Replacing an exponential by a rational function for a Gaussian well on the line

(a) A particle on the line has H = −d²/dx² + V with V = x²/4 − 40e^(−x²) (ħ²/2m = 1). E₀ is its lowest energy. Enclose E₀ using only rational arithmetic for the lower bound.
(b) As in (a), with V = x²/4 − 80e^(−x²).
(c) As in (a), with V = x²/4 − 150e^(−x²).

Bounds are rounded outwards (lower ones down, upper ones up). Gaps and percentages come from the rounded numbers as printed.

(a) The ground state has no node, so work among even states.

For real W(x), integrating ‖ψ′ + Wψ‖² by parts gives H = A†A + U, with A = d/dx + W and U = V + W′ − W² (W(0) = 0 leaves no boundary term). As A†A ≥ 0, E₀ ≥ inf U, and a number lies under U if the difference can be written with no negative term. Cutting the series of e^(x²) makes the well deeper, so V may be replaced by a rational function under it.

With V ≥ x²/4 − 40/(1 + x²) and W = 34x/(3(x² + 2)),
  W′ − W² = −34(37x² − 6)/(9(x² + 2)²)
  (x² + 1)(x² + 2)²(U + 172/5) = x⁸/4 + 713x⁶/20 − 52x⁴/9 − 41x²/45 + 4/15 = (x² − 1/5)²(x⁴/4 + 143x²/4 + 20/3) + 1661x⁴/900 + 293x²/900 ≥ 0
so E₀ ≥ −172/5 = −34.4.

With V ≥ x²/4 − 40/(1 + x² + x⁴/2) and W = 47x/(4(x² + 2)),
  W′ − W² = −47(51x² − 8)/(16(x² + 2)²)
  (x² + 2)²(x⁴ + 2x² + 2)(U + 514/15) = x¹⁰/4 + 1073x⁸/30 + 4743x⁶/80 + 15313x⁴/120 − 2683x²/120 + 17/15 = (x² − 1/10)²(x⁶/4 + 2149x⁴/60 + 185x²/6 + 340/3) + 7123x⁶/200 + 40167x⁴/2000 ≥ 0
so E₀ ≥ −514/15 > −34.2667.

Upper bound. With the true V, ψ = e^(−ax²/2) has ⟨H⟩ = a/2 + 1/(8a) − 40(a/(a + 1))^(1/2), least near a = 5.62. For a = 11/2, E₀ ≤ 11/4 + 1/44 − 40(11/13)^(1/2) < −34.0219.

So −34.2667 ≤ E₀ ≤ −34.0219, a gap of 8.7% of the kinetic energy (2.80). Numerically (uncertified) E₀ ≈ −34.03000. On the same scale the lower bounds −34.4000 and −34.2667 miss it by 13% and 8.5%, and the upper by 0.29%.

(b) With V ≥ x²/4 − 80/(1 + x²) and W = 33x/(2(x² + 2)),
  W′ − W² = −33(35x² − 4)/(4(x² + 2)²)
  (x² + 1)(x² + 2)²(U + 359/5) = x⁸/4 + 1461x⁶/20 − 31x⁴/4 − 7x²/20 + 1/5 = (x² − 1/5)²(x⁴/4 + 165x²/4 + 5) + 319x⁶/10 + 187x⁴/50 ≥ 0
so E₀ ≥ −359/5 = −71.8.

With V ≥ x²/4 − 80/(1 + x² + x⁴/2) and W = 17x/(x² + 2),
  W′ − W² = −34(3x + 1)(3x − 1)/(x² + 2)²
  (x² + 2)²(x⁴ + 2x² + 2)(U + 215/3) = x¹⁰/4 + 439x⁸/6 + 255x⁶/2 + 808x⁴/3 − 106x²/3 + 4/3 = (2809/12)(x² − 4/53)² + x¹⁰/4 + 439x⁸/6 + 255x⁶/2 + 141x⁴/4 ≥ 0
so E₀ ≥ −215/3 > −71.667.

Upper bound. With the true V, ψ = e^(−ax²/2) has ⟨H⟩ = a/2 + 1/(8a) − 80(a/(a + 1))^(1/2), least near a = 8.22. For a = 8, E₀ ≤ 4 + 1/64 − 80(8/9)^(1/2) = 257/64 − 160√2/3 < −71.409.

So −71.667 ≤ E₀ ≤ −71.409, a gap of 6.3% of the kinetic energy (4.10). Numerically (uncertified) E₀ ≈ −71.4170. On the same scale the lower bounds −71.800 and −71.667 miss it by 9.3% and 6.1%, and the upper by 0.20%.

(c) With V ≥ x²/4 − 150/(1 + x²) and W = 23x/(x² + 2),
  W′ − W² = −46(12x² − 1)/(x² + 2)²
  (x² + 1)(x² + 2)²(U + 277/2) = x⁸/4 + 559x⁶/4 − 15x⁴/2 + 3x² = (75/16)x²(x² − 4/5)² + x⁸/4 + 2161x⁶/16 ≥ 0
so E₀ ≥ −277/2 = −138.5.

With V ≥ x²/4 − 150/(1 + x² + x⁴/2) and W = 47x/(2(x² + 2)),
  W′ − W² = −47(7x − 2)(7x + 2)/(4(x² + 2)²)
  (x² + 2)²(x⁴ + 2x² + 2)(U + 1107/8) = x¹⁰/4 + 1119x⁸/8 + 258x⁶ + 2147x⁴/4 − 83x²/2 + 1 = (6889/16)(x² − 4/83)² + x¹⁰/4 + 1119x⁸/8 + 258x⁶ + 1699x⁴/16 ≥ 0
so E₀ ≥ −1107/8 = −138.375.

Upper bound. With the true V, ψ = e^(−ax²/2) has ⟨H⟩ = a/2 + 1/(8a) − 150(a/(a + 1))^(1/2), least near a = 11.5. For a = 23/2, E₀ ≤ 23/4 + 1/92 − 150(23/25)^(1/2) = 265/46 − 30√23 < −138.114.

So −138.375 ≤ E₀ ≤ −138.114, a gap of 4.5% of the kinetic energy (5.75). Numerically (uncertified) E₀ ≈ −138.1178. On the same scale the lower bounds −138.500 and −138.375 miss it by 6.6% and 4.5%, and the upper by 0.066%.